A Jastrow factor for the transverse-field Ising model on an infinite chain of linked triangles

Each site has a spin ½ with Pauli matrices X, Y, Z, and a string is a product of these. H is the sum of h over all shifts of the site numbers by multiples of 3. Enclose the ground-state energy per cell, e₀, for
  (a) h = 3Z₁Z₂ + Z₁Z₃ − Z₂Z₃ − Z₃Z₄ − 2X₁ − 5X₂ − X₃
  (b) h = −Z₁Z₂ − Z₁Z₃ − 2Z₂Z₃ − 2Z₃Z₄ − X₁ − X₂ − 4X₃

Bounds are rounded outwards (lower ones down, upper ones up). Percentages come from the rounded numbers as printed.

(a) Call a bond broken if its ZZ term is positive, and let ψ be the product of a factor x for each broken bond. No off-diagonal element of H is positive, so the least value of Hψ/ψ is a lower bound (Barta). Flipping a spin multiplies ψ by x for each of its bonds that breaks, and by 1/x for each that heals. Divide the size of each ZZ coupling into shares for its first and second site. Then Hψ/ψ is a sum over sites of a field term, the coefficient of X times those factors, and a bond term, the shares of the broken bonds minus those of the others. Each site can be minimized separately. Take
bond | x | shares of its two sites
1–2 | 2/3 | 1/2, 5/2
1–3 | 4/5 | 3/4, 1/4
2–3 | 4/5 | 3/4, 1/4
3–4 | 4/5 | 1/4, 3/4
Each line names a site's bonds, up to shifts, and gives its field term plus its bond term for every pattern, in binary order with 1 for broken (00, 01, 10, 11 for two bonds):
  site 1 (3–4, 1–2, 1–3), x = (4/5, 2/3, 4/5), shares (3/4, 1/2, 3/4): −64/75 − 2, −4/3 − 1/2, −48/25 − 1, −3 + 1/2, −4/3 − 1/2, −25/12 + 1, −3 + 1/2, −75/16 + 2; least −73/25
  site 2 (1–2, 2–3), x = (2/3, 4/5), shares (5/2, 3/4): −8/3 − 13/4, −25/6 − 7/4, −6 + 7/4, −75/8 + 13/4; least −49/8
  site 3 (1–3, 2–3, 3–4), x = (4/5, 4/5, 4/5), shares (1/4, 1/4, 1/4): −64/125 − 3/4, −4/5 − 1/4, −4/5 − 1/4, −5/4 + 1/4, −4/5 − 1/4, −5/4 + 1/4, −5/4 + 1/4, −125/64 + 3/4; least −631/500
So e₀ ≥ −73/25 − 49/8 − 631/500 = −10.307.

For an upper bound, take these blocks side by side (unnormalized, with Z = 1 on ↑), repeated every six sites:
  2|↑↑⟩ + 4|↑↓⟩ + |↓↑⟩ + |↓↓⟩ on sites 1 and 2, with ⟨X₁⟩ = 6/11, ⟨Z₁⟩ = ⟨X₂⟩ = 9/11, ⟨Z₂⟩ = ⟨Z₁Z₂⟩ = −6/11
  |↑⟩ + 4|↓⟩ on site 3, with ⟨X₃⟩ = 8/17, ⟨Z₃⟩ = −15/17
  |↑↑⟩ + |↑↓⟩ + 4|↓↑⟩ + 2|↓↓⟩ on sites 4 and 5, with ⟨X₄⟩ = ⟨Z₅⟩ = 6/11, ⟨Z₄⟩ = −9/11, ⟨X₅⟩ = 9/11, ⟨Z₄Z₅⟩ = −6/11
  4|↑⟩ + |↓⟩ on site 6, with ⟨X₆⟩ = 8/17, ⟨Z₆⟩ = 15/17
A term's mean is the product of its parts' means in the blocks. The terms of h and of its shift by 3 give e₀ ≤ [3·(−6/11) + (9/11)·(−15/17) − (−6/11)·(−15/17) − (−15/17)·(−9/11) − 2·(6/11) − 5·(9/11) − 8/17 + 3·(−6/11) + (−9/11)·(15/17) − (6/11)·(15/17) − (15/17)·(9/11) − 2·(6/11) − 5·(9/11) − 8/17]/2 = −1723/187 ≤ −9.2139.

Hence −10.307 ≤ e₀ ≤ −9.2139, a gap of 12% of the trial energy's depth below the spectrum's mean (at 0). A ring of 12 sites gives −9.327 (uncertified).

(b) Take
bond | x | shares of its two sites
1–2 | 2/3 | 1/2, 1/2
1–3 | 7/8 | 1/4, 3/4
2–3 | 2/3 | 1/2, 3/2
3–4 | 3/4 | 3/2, 1/2
The site terms are
  site 1 (3–4, 1–2, 1–3), x = (3/4, 2/3, 7/8), shares (1/2, 1/2, 1/4): −7/16 − 5/4, −4/7 − 3/4, −63/64 − 1/4, −9/7 + 1/4, −7/9 − 1/4, −64/63 + 1/4, −7/4 + 3/4, −16/7 + 5/4; least −27/16
  site 2 (1–2, 2–3), x = (2/3, 2/3), shares (1/2, 1/2): −4/9 − 1, −1, −1, −9/4 + 1; least −13/9
  site 3 (1–3, 2–3, 3–4), x = (7/8, 2/3, 3/4), shares (3/4, 3/2, 3/2): −7/4 − 15/4, −28/9 − 3/4, −63/16 − 3/4, −7 + 9/4, −16/7 − 9/4, −256/63 + 3/4, −36/7 + 3/4, −64/7 + 15/4; least −11/2
So e₀ ≥ −27/16 − 13/9 − 11/2 = −1243/144 ≥ −8.6320.

For an upper bound, take these blocks side by side, repeated every three sites:
  6|↑⟩ + |↓⟩ on site 1, with ⟨X₁⟩ = 12/37, ⟨Z₁⟩ = 35/37
  5|↑⟩ + |↓⟩ on site 2, with ⟨X₂⟩ = 5/13, ⟨Z₂⟩ = 12/13
  3|↑⟩ + |↓⟩ on site 3, with ⟨X₃⟩ = 3/5, ⟨Z₃⟩ = 4/5
This gives ⟨h⟩ = −(35/37)·(12/13) − (35/37)·(4/5) − 2·(12/13)·(4/5) − 2·(4/5)·(35/37) − 12/37 − 5/13 − 4·(3/5) ≤ −7.7293.

Hence −8.6320 ≤ e₀ ≤ −7.7293, a gap of 12% of the trial energy's depth below the spectrum's mean (at 0). A ring of 12 sites gives −7.792.